The order of the low levels of H₅³⁺ (twisted bow tie, R = 1.25 bohr)

Two electrons move in the continuum around fixed nuclei: the equilateral triangles H(1)–H(2)–H(3) and H(1)–H(4)–H(5), of side R, point in opposite directions from H(1), in perpendicular planes, where R = 1.25. In atomic units Ĥ = h₁ + h₂ + 1/r₁₂, with h = −∇²/2 − 1/r_H(1) − 1/r_H(2) − 1/r_H(3) − 1/r_H(4) − 1/r_H(5). Energies omit the nuclear repulsion, 6·1/1.25 + 4·1/2.339 ≈ 6.510. The point group is D2d, with H(1) at (0, 0, 0) and H(2) at (0.44, −0.44, 1.08) and the others placed by symmetry. Levels are numbered 1¹A₁, 2¹A₁, … in each sector. How much of their order can be proved?

Bounds are rounded outwards (lower ones down, upper ones up). Gaps come from the printed numbers.

The states of h below −0.56 are counted by the eigenvalues above 1 of its Birman–Schwinger kernel. Expanding that in 1425 Sturmians, with a bound on the rest, shows that eigenvalue number 31 is at most 0.973, so there are only 30: 7×a₁ + 6×b₂ + 7×e + 2×b₁ + a₂. Gaussian orbitals |i⟩ approximate those, and e + 2×a₁ + 2×b₂ + b₁ more allow for correlation. Bounds on their residuals prove h ≥ Σ eᵢ|i⟩⟨i| − 0.56(1 − P), where P projects on all 37. These are the main ones used below, with their radius about the centre of charge, their mean inverse distance from each kind of centre (which shows where they sit) and their e:

orbital | √⟨r²⟩ | ⟨1/r_H(1)⟩ | ⟨1/r_H(2)⟩ | e
1a₁ | 1.11 | 1.34 | 0.82 | −3.526
1b₂ | 1.53 | 0.79 | 0.85 | −2.696
1e | 1.72 | 0.72 | 0.65 | −2.075
2a₁ | 2.11 | 0.87 | 0.61 | −1.746
2e | 2.3 | 0.53 | 0.55 | −1.428
3a₁ | 2.5 | 0.50 | 0.48 | −1.408
2b₂ | 3.1 | 0.42 | 0.41 | −1.210
3b₂ | 2.8 | 0.44 | 0.41 | −1.181
1b₁ | 2.7 | 0.44 | 0.41 | −1.177
3e | 3.6 | 0.39 | 0.35 | −1.041

Without repulsion a configuration has its bare energy, the sum of its e. A state with an electron outside P is only known to lie above −3.526 − 0.56 = −4.086, a ceiling on every bound from these orbitals. Bazley's projection restores part of the repulsion: by Cauchy–Schwarz, 1/r₁₂ is at least the operator that is (Q r₁₂ Q)⁻¹ on a set Q of configurations and 0 elsewhere, so that replacement lowers every level. Here Q holds all 1369 products, and the true Ĥ in the same space gives upper bounds (50 s). Each gap is relative to the level's distance below the one-electron ion at −3.525.

level | leading configuration (uncertified) | its bare energy | lower | upper | gap
1¹A₁ | (1a₁)² 96% | −3.526 − 3.526 = −7.052 | −6.267 | −6.224 | 1.6%
1³B₂ | 1a₁ 1b₂ 99% | −3.526 − 2.696 = −6.222 | −5.697 | −5.687 | 0.46%
1¹B₂ | 1a₁ 1b₂ 96% | −3.526 − 2.696 = −6.222 | −5.436 | −5.380 | 3.0%
1³E | 1a₁ 1e 98% | −3.526 − 2.075 = −5.601 | −5.081 | −5.061 | 1.3%
1¹E | 1a₁ 1e 93% | −3.526 − 2.075 = −5.601 | −4.975 | −4.926 | 3.5%
2¹A₁ | (1b₂)² 71% | −2.696 − 2.696 = −5.392 | −4.823 | −4.789 | 2.7%
1³A₁ | 1a₁ 2a₁ 95% | −3.526 − 1.746 = −5.272 | −4.792 | −4.778 | 1.1%
3¹A₁ | 1a₁ 2a₁ 60% | −3.526 − 1.746 = −5.272 | −4.649 | −4.612 | 3.4%
2¹E | 1a₁ 2e 83% | −3.526 − 1.428 = −4.954 | −4.520 | −4.503 | 1.7%
2³E | 1a₁ 2e 94% | −3.526 − 1.428 = −4.954 | −4.513 | −4.493 | 2.1%
2³A₁ | 1a₁ 3a₁ 94% | −3.526 − 1.408 = −4.934 | −4.512 | −4.496 | 1.6%
4¹A₁ | 1a₁ 3a₁ 71% | −3.526 − 1.408 = −4.934 | −4.472 | −4.429 | 4.8%
2³B₂ | 1a₁ 2b₂ 85% | −3.526 − 1.210 = −4.736 | −4.391 | −4.382 | 1.1%
2¹B₂ | 1a₁ 2b₂ 87% | −3.526 − 1.210 = −4.736 | −4.373 | −4.353 | 2.4%
3³B₂ | 1a₁ 3b₂ 84% | −3.526 − 1.181 = −4.707 | −4.329 | −4.315 | 1.8%
1³B₁ | 1a₁ 1b₁ 94% | −3.526 − 1.177 = −4.703 | −4.324 | −4.311 | 1.7%
3¹B₂ | 1a₁ 3b₂ 89% | −3.526 − 1.181 = −4.707 | −4.324 | −4.308 | 2.0%
1¹B₁ | 1a₁ 1b₁ 92% | −3.526 − 1.177 = −4.703 | −4.321 | −4.308 | 1.7%
3³E | 1b₂ 1e 95% | −2.696 − 2.075 = −4.771 | −4.275 | −4.257 | 2.5%
4³E | 1a₁ 3e 91% | −3.526 − 1.041 = −4.567 | −4.262 | −4.243 | 2.6%
3¹E | 1a₁ 3e 77% | −3.526 − 1.041 = −4.567 | −4.247 | −4.216 | 4.5%

The same calculation puts every other level at −4.199 or above, so exactly 8·1 + 3·2 + 6·3 + 4·6 = 56 states lie lower, counting each level's spin and spatial degeneracy. The proved order is 1¹A₁ < 1³B₂ < 1¹B₂ < 1³E < 1¹E < {2¹A₁, 1³A₁} < 3¹A₁ < {2¹E, 2³E, 2³A₁} < 4¹A₁ < 2³B₂ < 2¹B₂ < {3³B₂, 1³B₁, 3¹B₂, 1¹B₁} < {3³E, 4³E, 3¹E}, with chains of overlapping enclosures in braces. Within braces, 3³E lies below 3¹E. Repulsion puts 1¹B₁ below 3³E, although 1a₁ 1b₁ starts 0.068 above 1b₂ 1e.

Separate Temple–Lehmann bounds with correlated Gaussians narrow 1¹A₁ to [−6.2303640, −6.2303448], 1³B₂ to [−5.6886191, −5.6885987], 1¹B₂ to [−5.3886488, −5.3885921], 2¹A₁ to [−4.7967, −4.7943], 3¹A₁ to [−4.6223, −4.6192] and 4¹A₁ to [−4.4466, −4.4391]. That sharpens the order to 1¹A₁ < 1³B₂ < 1¹B₂ < 1³E < 1¹E < 2¹A₁ < 1³A₁ < 3¹A₁ < {2¹E, 2³E, 2³A₁} < 4¹A₁ < 2³B₂ < 2¹B₂ < {3³B₂, 1³B₁, 3¹B₂, 1¹B₁} < {3³E, 4³E, 3¹E}. Within braces, 3³E lies below 3¹E.

Where one configuration makes up at least half of both a triplet and a singlet of the same symmetry, the best of these enclosures test Hund's rule. The means are those of the pure configuration in each spin:

configuration | levels | ⟨r₁₂⟩ | ⟨1/r₁₂⟩ | singlet − triplet | lower level
1a₁ 1b₂ | 1³B₂, 1¹B₂ | 2.07, 1.41 | 0.552, 0.918 | [0.2999499, 0.3000270] | triplet
1a₁ 1e | 1³E, 1¹E | 2.06, 1.73 | 0.560, 0.751 | [0.086, 0.155] | triplet
1a₁ 2a₁ | 1³A₁, 3¹A₁ | 2.23, 2.11 | 0.525, 0.723 | [0.1557, 0.1728] | triplet
1a₁ 2e | 2³E, 2¹E | 2.38, 2.34 | 0.492, 0.547 | [−0.027, 0.010] | undecided
1a₁ 3a₁ | 2³A₁, 4¹A₁ | 2.55, 2.52 | 0.456, 0.504 | [0.0494, 0.0729] | triplet
1a₁ 2b₂ | 2³B₂, 2¹B₂ | 3.10, 3.08 | 0.383, 0.424 | [0.009, 0.038] | triplet
1a₁ 3b₂ | 3³B₂, 3¹B₂ | 2.85, 2.83 | 0.412, 0.440 | [−0.009, 0.021] | undecided
1a₁ 1b₁ | 1³B₁, 1¹B₁ | 2.77, 2.75 | 0.419, 0.438 | [−0.010, 0.016] | undecided
1a₁ 3e | 4³E, 3¹E | 3.54, 3.52 | 0.340, 0.379 | [−0.004, 0.046] | undecided